Vibrational levels v = 0 to 9 of ¹³³Cs¹⁹⁷Au

The ¹Σ⁺ state of ¹³³Cs¹⁹⁷Au, not rotating, is modelled in cm⁻¹ on the whole line by

H = −0.1608 d²/dx² + V, V = 12600y² + 2400y⁴ + 1100y⁵ + 200y⁶, y = 1 − e⁻ˣ < 1.

Here x = 0.87(r − 3.165) for a bond length r in Å, and the reduced mass 79.358 u gives the kinetic coefficient K = 0.1608. V was fitted to CCSD(T)/def2-TZVPP energies from 2.85 to 3.64 Å (rms error 0.1 cm⁻¹ about its unrounded minimum) and made to keep a single well outside that range; the rounded numbers define H.

Enclose the eigenvalues E₀ < … < E₉. Could a single Morse curve have these 10 levels? All claims are about this model, not about experiment.

Bounds, including derived ones and any figure marked "at least", are rounded outwards (lower ones down, upper ones up). Unless stated otherwise, widths and differences come from the printed numbers.

A lower bound on E₉ from a trial function needs one on E₁₀ first. The Morse curve M = 12800y² − 4.7 lies under V, since V − M ≈ 4.7 − 200y² + 2400y⁴ + 1100y⁵ + 200y⁶ is never negative for y ≤ 1 (Sturm's theorem). Its levels, 90.73566(v + ½) − 0.1608(v + ½)² − 4.7, are lower bounds by the min–max principle: E₀ ≥ 40.6, E₁ ≥ 131.0, E₂ ≥ 221.1, E₃ ≥ 310.9, E₄ ≥ 400.3, E₅ ≥ 489.4, E₆ ≥ 578.2, E₇ ≥ 666.7, E₈ ≥ 754.9, E₉ ≥ 842.7 and E₁₀ ≥ 930.2.

As trial functions take φ_v = exp(−(281.12 − v)x − 281.6e⁻ˣ) L_v^(562.24 − 2v)(563.2e⁻ˣ), with L a Laguerre polynomial. They are the eigenfunctions of a Morse curve close to 12751(y + 7.1×10⁻⁵)², and their mean energies ε and variances σ² are rational. Kato's inequalities, ε − σ²/(β − ε) ≤ E_v ≤ ε + σ²/(ε − α) for E_(v−1) ≤ α < ε < β ≤ E_(v+1), pass each level's best bound so far to its neighbour. Going down, the first step is 844.91332 − 1.5487/(930.2 − 844.91332) for E₉. Going up from E₀ ≤ 44.9954, the first step is 134.79034 + 0.2509/89.79494 for E₁.

v | ε | σ² | lower | upper
0 | 44.99534 | 0.1066 | 44.9941 | 44.9954
1 | 134.79034 | 0.2509 | 134.7875 | 134.7932
2 | 224.35532 | 0.4704 | 224.3500 | 224.3606
3 | 313.69082 | 0.6587 | 313.6834 | 313.6982
4 | 402.79735 | 0.7593 | 402.7888 | 402.8059
5 | 491.67545 | 0.7662 | 491.6668 | 491.6841
6 | 580.32560 | 0.7251 | 580.3173 | 580.3338
7 | 668.74831 | 0.7332 | 668.7399 | 668.7566
8 | 756.94406 | 0.94020 | 756.9333 | 756.9548
9 | 844.91332 | 1.5487 | 844.8951 | 844.9310

Lehmann's method uses all functions at once: if (H − λ)(H − 930.2) is negative on a j-dimensional space, at least j levels lie between λ and 930.2, and as at most 10 lie below that, E_(10−j) > λ. Take exp(−(272.12 + k)x − 281.6e⁻ˣ) for k = 0, …, N − 1, which span φ₀ to φ₉ at N = 10. With Ritz values from above, the widths for some of the levels, in parts per million of the fundamental (89.79 cm⁻¹), are as follows. The first row is the table above, and the others are taken before rounding. Only the first row's time includes optimizing the exponents.

functions | E₀ | E₁ | E₄ | E₇ | E₈ | E₉ | time
one each | 14 | 63 | 190 | 190 | 240 | 400 | 1.1 s
N = 10 | <0.001 | <0.001 | 0.029 | 20 | 46 | 170 | 9 ms
N = 14 | <0.001 | <0.001 | <0.001 | <0.001 | 0.0077 | 6.2 | 10 ms
N = 18 | <0.001 | <0.001 | <0.001 | <0.001 | <0.001 | <0.001 | 20 ms

For v = 5 and 6, ε is provably below E_v (by up to 0.00047), so the mean alone would have been a false upper bound. The best of these enclosures for ¹³³Cs¹⁹⁷Au, rounded outwards, are:

v | E_v | E_v − 2E_(v−1) + E_(v−2)
0 | [44.994701, 44.994702] | –
1 | [134.788991, 134.788992] | –
2 | [224.353992, 224.353993] | [−0.229291, −0.229287]
3 | [313.689963, 313.689964] | [−0.229032, −0.229028]
4 | [402.797149, 402.797150] | [−0.228787, −0.228783]
5 | [491.675780, 491.675781] | [−0.228557, −0.228553]
6 | [580.326069, 580.326070] | [−0.228344, −0.228340]
7 | [668.748215, 668.748216] | [−0.228145, −0.228141]
8 | [756.942403, 756.942404] | [−0.227960, −0.227956]
9 | [844.908804, 844.908805] | [−0.227789, −0.227785]

A Morse spectrum has equal second differences, so these levels are not one. Extrapolating it from the lowest three gives 36E₂ − 63E₁ + 28E₀ for v = 9. That lies in [844.88884, 844.88898], and is too low by at least 0.019 cm⁻¹.

Gaps and ratios use the printed bounds unless stated. Intermediate decimals and uncertified values are each rounded from full precision.